An exciton in a dielectric quantum well

Both carriers lie in the midplane of a slab of width L = 1, with 3/2 times its surroundings' permittivity, so v = 1/r + 2Σ 0.2ⁿ/√(r² + n²) over n ≥ 1. In excitonic units the relative motion in the continuum plane has H = −½∇² + V, with V = −v. Enclose E, the second level with angular momentum m = 0.

Bounds are rounded outwards (lower ones down, upper ones up), and coefficients so as to lower each tangent and raise the parabola. Gaps and percentages come from the printed numbers.

Near 0, v ≈ 1/r + 0.4463, and far out v ≈ 1.5/r − 0.46875/r³. Since V ≥ −1.5/r, the Coulomb level with one node, n = 3/2, gives E ≥ −1.5²/(2·1.5²) = −1/2. V is convex in 1/r, so it lies above its tangent at r = 1.7, −0.0741 − 1.281/r. Hence E ≥ −0.0741 − 1.281²/(2·1.5²) ≥ −0.4388. V is concave in r², so it lies below the parabola −0.3701 + 0.003394r² that touches at r = 6. Its frequency is ω = √0.006788, so E ≤ −0.3701 + 3ω ≤ −0.1229.

Some values, each from the unrounded v:
r | r·v | V | tangent | parabola
0.09 | 1.04 | −11.6 | −14.3 | −0.370
0.3 | 1.13 | −3.76 | −4.34 | −0.370
0.7 | 1.26 | −1.80 | −1.90 | −0.368
1 | 1.32 | −1.32 | −1.36 | −0.367
2 | 1.42 | −0.712 | −0.715 | −0.357
3 | 1.46 | −0.487 | −0.501 | −0.340
4 | 1.48 | −0.369 | −0.394 | −0.316
7 | 1.49 | −0.213 | −0.257 | −0.204
10 | 1.50 | −0.150 | −0.202 | −0.0307

Temple's E ≥ ⟨H⟩ − variance/(ρ − ⟨H⟩) needs a floor ρ under all but two levels of m = 0. The tangent at r = 4.3, with n = 5/2, gives −0.009 − 1.44²/(2·2.5²) ≥ −0.1749. That is used as ρ.

Lehmann's and Ritz's bounds from (1 + (α − 2)r)exp(−αr), with a geometric sequence of α chosen afresh in each row. The moments (uncertified) are Ritz's, and the variance is that of the mixture with the highest Temple bound. Gaps are relative to the binding at the best upper bound.
functions | first α | ratio | ⟨r⟩ | ⟨v⟩ | variance | lower | upper | gap/binding | seconds, given the α
2 | 0.88 | 1.5 | 2.88 | 0.745 | 6.8e-5 | −0.38791 | −0.38758 | 8.5e-4 | 0.07
3 | 0.88 | 1.2 | 2.92 | 0.730 | 1.7e-5 | −0.387752 | −0.387675 | 2.0e-4 | 0.04
4 | 0.6 | 1.5 | 2.92 | 0.730 | 1.2e-5 | −0.387727 | −0.387675 | 1.3e-4 | 0.04
6 | 0.7 | 1.3 | 2.92 | 0.730 | 6.9e-8 | −0.38768504 | −0.38768478 | 6.7e-7 | 0.05

So −0.38768504 ≤ E ≤ −0.38768478. Half of the variance comes from r < 0.55 with two functions, and from r < 8.2 with 6. Relative to the binding energy, the earlier lower bounds fall short of the best upper one by 29% (Coulomb) and 13% (tangent).

Varying L:
L | tangent | parabola | lower | upper
0.35 | −0.4866 | −0.1246 | −0.42692 | −0.42691
0.7 | −0.4606 | −0.1238 | −0.40278 | −0.40277
1 | −0.4388 | −0.1229 | −0.38769 | −0.38768
1.4 | −0.4126 | −0.1214 | −0.37118 | −0.37117
2.8 | −0.3516 | −0.1149 | −0.33114 | −0.33113